Temple's bound for H₅⁴⁺ as a piece of the diamond lattice

Nuclei 1–5, each of charge 1, are fixed at (0,1,2), (1,0,1), (2,1,0), (3,2,1) and (4,3,0), in units of 4/√3. An electron in ℝ³, at distances r₁, …, r₅ from them, has H = −½Δ − 1/r₁ − … − 1/r₅ in atomic units. We enclose its ground energy E from a trial function's mean ⟨H⟩ and variance σ².

Bounds are rounded outwards (lower ones down, upper ones up), and gaps come from the printed numbers. Each basis's ⟨H⟩ and Eckart's numerator are rounded up, and ρ and Eckart's denominator down.

The point group is C₁, and no two sites are equivalent. The distances, which the sums use unrounded, are
site | to 1 | to 2 | to 3 | to 4 | to 5 | others' charge/distance, summed | ⟨H⟩ in its 1s orbital
1 | 0 | 4 | 6.53 | 7.66 | 11.3 | 0.622 | −1.12
2 | 4 | 0 | 4 | 6.53 | 10.1 | 0.752 | −1.25
3 | 6.53 | 4 | 0 | 4 | 6.53 | 0.806 | −1.31
4 | 7.66 | 6.53 | 4 | 0 | 4 | 0.784 | −1.28
5 | 11.3 | 10.1 | 6.53 | 4 | 0 | 0.591 | −1.09

If ρ is at most the next level, then ⟨(H−E)(H−ρ)⟩ ≥ 0, so E ≥ ⟨H⟩ − σ²/(ρ − ⟨H⟩) once ⟨H⟩ < ρ. Birman–Schwinger with N Sturmian shells on each of the 5 sites and a bounded tail certifies these floors under the first three levels:
N | lowest | second | third | time
2 | −2.73 | −2.73 | −2.73 | 70 ms
4 | −1.68 | −1.66 | −1.65 | 0.1 s
6 | −1.45 | −1.40 | −1.36 | 0.4 s
8 | −1.39 | −1.33 | −1.28 | 2.1 s
9 | −1.380 | −1.310 | −1.259 | 4.2 s
So take ρ = −1.31.

Now give each site Gaussians with exponents 0.015×2.5ʲ, j = 0–31 for s, 1–10 for p, 1–6 for d and 2–4 for f; the interval integrals take 23 s. Temple uses the Ritz vector, and Lehmann's bound is Temple's maximized over the basis, which grows in j or in angular momentum, whichever gives the smaller σ². The split is the percentage of σ² within 0.15 of a site, from 0.15 to 1.5, and beyond 1.5 (uncertified).
basis | size | ⟨H⟩ | σ² ≤ | split | Temple | Lehmann | its gap/(−E)
s, j≤3 | 20 | −1.280 | 0.212 | 37/52/11 | none | none | –
sp, j≤3 | 65 | −1.298 | 0.191 | 39/53/8 | none | none | –
sp, j≤6 | 125 | −1.355 | 0.185 | 87/13/<1 | −5.47 | −4.90 | 261%
sp, j≤10 | 205 | −1.357 | 0.0402 | 97/1/2 | −2.22 | −2.14 | 58%
sp, j≤15 | 230 | −1.357 | 0.00506 | 81/4/15 | −1.47 | −1.47 | 8.3%
sp, j≤20 | 255 | −1.3573 | 0.00142 | 32/16/52 | −1.388 | −1.385 | 2.0%
spd, j≤20 | 405 | −1.3579 | 0.000539 | 78/5/17 | −1.370 | −1.369 | 0.82%
spd, j≤25 | 430 | −1.35799 | 0.000159 | 27/16/57 | −1.3614 | −1.3611 | 0.23%
spdf, j≤25 | 535 | −1.35803 | 6.08×10⁻⁵ | 70/10/20 | −1.3593 | −1.3593 | 0.094%
spdf, j≤31 | 565 | −1.358038 | 2.08×10⁻⁵ | 15/28/57 | −1.35848 | −1.35840 | 0.027%
In the last row Temple's bound is 2.08×10⁻⁵/0.0480 ≈ 0.00043 under ⟨H⟩, and beats the Sturmian floor −1.380.

Raising the top exponent from 143 to 13970 divides σ² by 7.9 and lifts Temple's bound by 0.75, while the unrounded ⟨H⟩ moves by 1×10⁻⁵. A missing cusp costs variance in proportion to (charge × ψ)² at the site. The best ψ has |ψ| = 0.035 at {1}, |ψ| = 0.19 at {2}, |ψ| = 0.41 at {3}, |ψ| = 0.27 at {4} and |ψ| = 0.034 at {5}, which, counting every site, predicts shares of <1%, 13%, 60%, 26% and <1%; within 0.15 of the sites, the row sp, j≤10 has <1%, 13%, 61%, 26% and <1%.

Leaving out some of the 565 functions moves the two unrounded bounds as follows:
left out | ⟨H⟩ rises by | Lehmann falls by
j>10 | 1.0×10⁻⁵ | 0.74
exponents up to 0.0375 | 2.7×10⁻⁷ | 8.7×10⁻⁶
p | 0.0019 | 0.065
d | 0.00045 | 0.014
f | 4.0×10⁻⁵ | 0.0019
those on {1} | 0.00034 | 0.0022
those on {2} | 0.0066 | 0.016
those on {3} | 0.039 | 2.4
those on {4} | 0.013 | 0.033
those on {5} | 0.00035 | 0.0030

The second level's floor from N = 6, −1.40, is under E itself and can't serve as ρ. With ρ = −1.33 from N = 8, Temple's last gap would be 0.00074 in place of 0.00043. Lehmann's method with two levels under ρ = −1.26 gives E ≥ −1.35822. Its floor for the second level, with the second Ritz value, puts that level in [−1.27892, −1.27807], which is [0.0791, 0.0802] above E. By Eckart's inequality, at most (⟨H⟩ − E)/(ρ − E) ≤ 0.00019/0.0482 ≤ 0.0040 of the last Ritz vector's squared norm lies outside the true state. Altogether −1.35822 ≤ E ≤ −1.358038.